Exactly solvable pieces for the SU(3) Heisenberg model on a partly diamond-decorated Cairo pentagonal lattice, J = (2/3, 1/2, 1)

SU(3) spins, each with three colours, sit on the infinite Cairo pentagonal lattice with each bond of one kind replaced by a bonded pair of sites, each joined to both its ends. Its 2D cell has ten sites (A1, A2, B1 to B4, C1 to C4), and B3(0,−1) is B3 shifted by (0,−1) cells. Each cell's 18 bonds form three symmetry classes:
class 1, J₁ = 2/3: A1–B1, A1–B2, A1–B3(0,−1), A1–B4(−1,0), A2–B1, A2–B2(1,0), A2–B3, A2–B4(0,1) (original bonds, making a connected net)
class 2, J₂ = 1/2: B1–C1, B1–C2, B2–C3, B2–C4, B3–C3, B3–C4, B4–C1, B4–C2 (making squares)
class 3, J₃ = 1: C1–C2, C3–C4 (making dimers)
H = Σ J Pᵢⱼ counts each bond once, and Pᵢⱼ swaps two sites' colours. Bound the ground-state energy per site, e.

Decimal bounds are rounded outwards (lower ones down, upper ones up). Gaps and percentages come from the printed numbers.

Let pₖ be the mean of ⟨P⟩ over class k. The classes have 4/5, 4/5 and 1/5 bonds per site, so e = (8/15)p₁ + (2/5)p₂ + (1/5)p₃. An operator inequality on a small piece, averaged over its symmetry copies, constrains p₁, p₂ and p₃ in any state. Minimizing e under such constraints gives a lower bound. A piece's sites are numbered as listed. The sum C of all swaps within a set equals Σ (column − row) over the boxes of its Young diagram, which has at most three rows, and subsets' diagrams combine by the Littlewood–Richardson rule. Diagrams are given by row lengths, in the order of the C terms.

Single bonds allow −1 ≤ p₁, p₂, p₃ ≤ 1, so e ≥ −17/15, with the optimum p = (−1, −1, −1).

Stars.
(a) On the three-arm star {C1, B1, B4, C2}, P₁₂+P₁₃+P₁₄ = C(1…4) − C(2…4) has minimum −2, at [2,1,1] [2,1] (C = −2, 0), and next −1, at [3,1] [3] (C = 2, 3). Its bonds 1–2, 1–3 (class 2) and 1–4 (class 3) give 2p₂ + p₃ ≥ −2, which the last optimum's −3 violates.
(b) On the four-arm star {A1, B1, B2, B3(0,−1), B4(−1,0)}, P₁₂+P₁₃+P₁₄+P₁₅ = C(1…5) − C(2…5) has minimum −2, at [2,2,1] [2,2] (C = −2, 0) and [3,1,1] [3,1] (C = 0, 2), and next −1, at [4,1] [4] (C = 5, 6). Its four bonds of class 1 give 4p₁ ≥ −2, which the last optimum's −4 violates.
By (a) and (b), e = (1/5)(2p₂ + p₃) + (2/15)(4p₁) ≥ −2/5 − 4/15 = −2/3, now at p = (−1/2, −1/2, −1).

Simplices gain nothing, as p = (−1/2, −1/2, −1) still satisfies the one inequality kept for these pieces: 2p₂ + p₃ ≥ −3, from equal weights on the triangle {B4, C1, C2}.

Complete multipartite pieces.
(c) On the square {B1, B4, C1, C2} (opposite corners first), P₁₃+P₁₄+P₂₃+P₂₄ = C(1…4) − C(3,4) − C(1,2) has minimum −2, at [2,1,1] [2] [1,1] (C = −2, 1, −1) and [2,2] [2] [2] (C = 0, 1, 1), up to swapping like groups of sites, and next 0, for example at [2,1,1] [1,1] [1,1] (C = −2, −1, −1). Its four bonds of class 2 give 4p₂ ≥ −2, which the last optimum's −2 just meets.
They gain nothing, as p = (−1/2, −1/2, −1) still satisfies the one inequality kept for these pieces.

Pieces with weighted inner bonds gain nothing, as p = (−1/2, −1/2, −1) still satisfies all 11 inequalities kept for these pieces, which aren't listed here.

Trial states give upper bounds.
A group of n sites, antisymmetrized in n colours, has P = −1 inside. Between groups of n and m sites with s colours in common, ⟨P⟩ = s/(nm).
Colour {A1, B1} with 1,2, {A2, B3} with 1,3, {B2, C3, C4} with 1,2,3 and {B4, C1, C2} with 1,2,3, and repeat in every cell. Then p₁ = (2 × (−1) + 2 × 1/4 + 4 × 1/3)/8 = −1/48, p₂ = (4 × (−1) + 4 × 1/3)/8 = −1/3 and p₃ = −1, so e ≤ −31/90 < −0.3444.
Random colours have e = 17/45, and the trial state gains 13/18 on that.

Each row keeps the pieces above it, except in the last column. Gaps run from the exact fractions above to the −31/90 of the trial state, relative to that gain.
pieces added | inequalities kept for these pieces (the strongest for each left side) | e ≥ | gap | e ≥ from these and single bonds
single bonds | 6 | −1.1334 | 109% | −1.1334
stars | 7 | −0.6667 | 45% | −0.6667
simplices | 1 | −0.6667 | 45% | −1.1334
complete multipartite pieces | 1 | −0.6667 | 45% | −0.9334
pieces with weighted inner bonds | 11 | −0.6667 | 45% | −0.9334
The last column also rests on:
  8p₂ + p₃ ≥ −5, from weights 3 (2–3, 2–4) and 1 (1–2, 1–3, 1–4) on the braced square {C1, C2, B1, B4}
  for complete multipartite pieces, e = (8/15)p₁ + (1/5)p₃ + (1/10)(4p₂) ≥ −8/15 − 1/5 − 1/5 = −14/15
  for pieces with weighted inner bonds, e = (8/15)p₁ + (3/20)p₃ + (1/20)(8p₂ + p₃) ≥ −8/15 − 3/20 − 1/4 = −14/15
Of the inequalities kept in all rows together, 15 aren't printed above, as no bound in the table needs them.

So −0.6667 ≤ e ≤ −0.3444. The trial state leaves slack 1/3 in (a) and 23/12 in (b). Multiplied by 1/5 and 2/15, that is 21% and 79% of the gap of 29/90. With e ≤ −31/90, single bonds and the lettered inequalities force −0.500 ≤ p₁ ≤ 0.105; −0.500 ≤ p₂ ≤ 0.306; p₃ ≤ 0.612.

With unweighted pieces alone, the bound depends on the number of colours as follows:
colours | inequalities that decide | e ≥
2 | 4p₁ ≥ −1 (four-arm star); 2p₂ + p₃ ≥ 0 (triangle) | −2/15
3 | 2p₂ + p₃ ≥ −2 (three-arm star); 4p₁ ≥ −2 (four-arm star) | −2/3
4 | p₃ ≥ −1 (bond); 4p₁ ≥ −3 (four-arm star); 2p₁ + 2p₂ ≥ −3 (four-arm star) | −9/10
5, 6 or 8 | p₁ ≥ −1 (bond); p₂ ≥ −1 (bond); p₃ ≥ −1 (bond) | −17/15